Is Seidl's plan optimal for two electrons with a softened Coulomb repulsion?

On a continuous line, the unit cells from x = 0 to 6 have constant densities ρ = A 0.4, B 0.9, C 0.4, D 0.15, E 0.1, F 0.05. Pairs at distance d repel with w = 1/√(d² + 4). V is the least mean repulsion of any plan, a joint distribution of the 2 positions with density ρ.

Bounds on V are rounded outwards (lower ones down, upper ones up), and percentages come from the printed numbers. Numbers after “at least” are rounded down, and those after “within” up, as is the constant κ.

With ∫xρ = 3.8 and ∫x²ρ ≈ 10.17, the mean d² of a pair is at most 2(10.17 − 14.44/2) = 5.90, which would need a fixed centre of mass. As w is falling and convex in d², V ≥ 0.317.

The running totals of ρ are 0.4, 1.3, 1.7, 1.85, 1.95, 2. Seidl's plan puts particles where they reach t and t + 1, for t uniform in (0, 1), moving linearly through
t | positions | repulsion, at the unrounded positions
0 | 0, 1.67 | 0.384
0.3 | 0.75, 2 | 0.424
0.4 | 1, 2.25 | 0.424
0.7 | 1.33, 3 | 0.384
0.85 | 1.5, 4 | 0.312
0.95 | 1.61, 5 | 0.254
1 | 1.67, 6 | 0.210
Integrating over t gives V ≤ 0.3765527. The plan would be optimal if w were convex in d, but w is concave below d ≈ 1.41. The tangent at d = 2.55 stays under w down to 0, and using it on that stretch makes w convex and gives V ≥ 0.3660418. The two differ because neighbours come within 1.25.

A plan on cell centres becomes a continuous one, with the same distances, when all particles slide together across their cells. This one gives V ≤ 0.3834:
probability | cells | d | repulsion, rounded
0.4 | AC | 2 | 0.3536
0.3 | BB | 0 | 0.5000
0.15 | BD | 2 | 0.3536
0.1 | BE | 3 | 0.2774
0.05 | BF | 4 | 0.2236

For a lower bound, take any plan and round each coordinate up or down at random, independently and without bias, to a mesh of spacing h. That adds a variance of h²/6 on average, so if w″ ≤ κ the repulsion rises by at most κh²/6 for each pair. Here w″ peaks at d² = 6, and κ = 0.0253 suffices. Whatever the plan, each cell's weight goes equally to its ends, giving node occupations m. So for any potential u on the nodes, the rounded plan costs at least the mesh bound, Σmu + min(repulsion − Σu), minimized over all their configurations. For h = 1, with an optimal u rounded:
x = 0, 1, 2, 3, 4, 5, 6: m = 0.2, 0.65, 0.65, 0.275, 0.125, 0.075, 0.025; u = 0.1299, 0.2236, 0.2764, 0.1827, 0.1065, 0.0528, 0
Rounded down, Σmu is 0.41849 and the minimum is −0.0528, with particles at 2 and 2.

Finer meshes, with upper bounds from sliding plans across cells of side h (the best of which stands for V in gap/V), give
h | nodes | mesh bound | κh²/6, rounded up | V ≥ | V ≤ | gap/V | time
1 | 7 | 0.3656 | 0.0043 | 0.3613 | 0.3834 | 5.9% | 0.01 s
1/2 | 13 | 0.3712 | 0.0011 | 0.3701 | 0.3761 | 1.6% | 0.01 s
1/4 | 25 | 0.37246 | 0.00027 | 0.37219 | 0.37397 | 0.48% | 0.01 s
1/8 | 49 | 0.37296 | 0.00007 | 0.37289 | 0.37327 | 0.10% | 0.02 s
1/16 | 97 | 0.373034 | 0.000017 | 0.373017 | 0.373118 | 0.027% | 0.03 s
1/32 | 193 | 0.3730601 | 0.0000042 | 0.3730559 | 0.3730795 | 0.0063% | 0.09 s

In the finest mesh plan, particles can coincide, and the centre of mass has variance 0.41, against 0.54 in Seidl's. A particle's mean distance to its nearest neighbour, by its cell, is (uncertified)
cell | A | B | C | D | E | F
Seidl's plan | 1.41 | 1.86 | 1.41 | 2.08 | 2.94 | 3.86
mesh plan | 1.81 | 1.43 | 1.81 | 2.33 | 3.16 | 4.04

The best of these bounds are 0.3730559 ≤ V ≤ 0.3730795, so Seidl's plan is too high by at least 0.93%. Changing the range in w = 1/√(d² + s), and taking the better of the mesh h = 1/16 and the bounds from Seidl's plan:
s | V ≥ | V ≤ | Seidl's plan | which is
0.25 | 0.5829 | 0.5830 | 0.5830 | optimal, as the tangent at d = 0.64 leaves w unchanged at all its distances
1 | 0.512943 | 0.512954 | 0.512954 | within 0.0022%, but not proved optimal
9 | 0.2808 | 0.2809 | 0.2858 | too high by at least 1.7%
36 | 0.15687 | 0.15688 | 0.15905 | too high by at least 1.3%